The band edge of a layered potential

(a) A particle on the line has H = −d²/dx² + V (ħ²/2m = 1). V is periodic, and each period has layers of widths w = (1, 1/2, 1) and heights h = (0, 4, 1). Enclose the bottom E₀ of the spectrum.
(b) As in (a), with h = (0, 4, 3).
(c) As in (a), with h = (0, 4, 8).

Bounds are rounded outwards (lower ones down, upper ones up), the free gap is rounded down, and the rank-one test's sum is rounded up. Percentages come from the rounded numbers as printed.

(a) The bottom belongs to a periodic function, and H ≥ V + W′ − W² for any W. The mean of V is μ = (2 + 1)/(5/2) = 6/5, an upper bound. With W′ = μ − V, W passes the interfaces at 0, 6/5, −1/5, 0 plus a constant, so centring it gives E₀ ≥ 6/5 − (7/10)² = 71/100 = 0.71.

On one period −d²/dx² ≥ Δ(1 − |1⟩⟨1|), with Δ ≤ 4π²/(Σw)², the free gap, and |1⟩ the normalized constant. By Cauchy–Schwarz, H ≥ E if E < Δ and Σw/(h + Δ − E) ≤ Σw/Δ. Here 16π²/25 > 25/4 = Δ, and E = 11/12 passes the rank-one test: 3/16 + 3/56 + 3/19 ≤ 0.399 ≤ 2/5. So E₀ ≥ 11/12 > 0.9166.

For an upper bound let g be periodic with mean zero and g″ = V − μ, so that ∫Vg = −∫g′². At depth t in each layer, the first-order correction is
  g = 7/40 + 3t/10 − 3t²/5: ∫g′² = 21/100, ∫g² = 201/8000
  g = −1/8 − 9t/10 + 7t²/5: ∫g′² = 61/600, ∫g² = 1343/48000
  g = −9/40 + t/2 − t²/10: ∫g′² = 49/300, ∫g² = 323/24000
In all ∫g′² = 19/40, ∫g² = 213/3200 and ∫(V − μ)g² = 91/2000. So 1 + (4/5)g gives E₀ ≤ 6/5 + (−57/125 + 91/3125)/(5/2 + 213/5000) = 65606/63565 < 1.0322.

So 0.9166 ≤ E₀ ≤ 1.0322, a gap of 68% of the depth below V's mean (0.171). Numerically (uncertified) E₀ ≈ 1.02887. On the same scale the lower bounds 0.7100 and 0.9166 miss it by 186% and 66%, and the upper bounds 1.2000 and 1.0322 by 100% and 1.9%.

(b) The mean of V is μ = (2 + 3)/(5/2) = 2, an upper bound. With W′ = μ − V, W passes the interfaces at 0, 2, 1, 0 plus a constant, so centring it gives E₀ ≥ 2 − 1² = 1.

Here 16π²/25 > 25/4 = Δ, and E = 38/25 passes the rank-one test: 100/473 + 50/873 + 100/773 ≤ 0.3981 ≤ 2/5. So E₀ ≥ 38/25 = 1.52.

At depth t in each layer, the first-order correction is
  g = 1/8 + 9t/10 − t²: ∫g′² = 103/300, ∫g² = 311/4800
  g = 1/40 − 11t/10 + t²: ∫g′² = 133/600, ∫g² = 57/3200
  g = −11/40 − t/10 + t²/2: ∫g′² = 73/300, ∫g² = 191/4800
In all ∫g′² = 97/120, ∫g² = 47/384 and ∫(V − μ)g² = −13/240. So 1 + g gives E₀ ≤ 2 + (−97/120 − 13/240)/(5/2 + 47/384) = 8414/5035 < 1.6712.

So 1.5200 ≤ E₀ ≤ 1.6712, a gap of 46% of the depth below V's mean (0.330). Numerically (uncertified) E₀ ≈ 1.66962. On the same scale the lower bounds 1.0000 and 1.5200 miss it by 203% and 45%, and the upper bounds 2.0000 and 1.6712 by 100% and 0.48%.

(c) The mean of V is μ = (2 + 8)/(5/2) = 4, an upper bound. With W′ = μ − V, W passes the interfaces at 0, 4, 4, 0 plus a constant, so centring it gives E₀ ≥ 4 − 2² = 0, no better than min V.

Here 16π²/25 > 25/4 = Δ, and E = 9/4 passes the rank-one test: 1/4 + 1/16 + 1/12 ≤ 0.3959 ≤ 2/5. So E₀ ≥ 9/4 = 2.25.

At depth t in each layer, the first-order correction is
  g = 12t/5 − 2t²: ∫g′² = 112/75, ∫g² = 8/25
  g = 2/5 − 8t/5: ∫g′² = 32/25, ∫g² = 2/75
  g = −2/5 − 8t/5 + 2t²: ∫g′² = 112/75, ∫g² = 8/25
In all ∫g′² = 64/15, ∫g² = 2/3 and ∫(V − μ)g² = 0. So 1 + (3/4)g gives E₀ ≤ 4 + (−4)/(5/2 + 3/8) = 60/23 < 2.61.

So 2.25 ≤ E₀ ≤ 2.61, a gap of 25% of the depth below V's mean (1.43). Numerically (uncertified) E₀ ≈ 2.570. On the same scale the lower bounds 0.00 and 2.25 miss it by 180% and 22%, and the upper bounds 4.00 and 2.61 by 100% and 2.8%.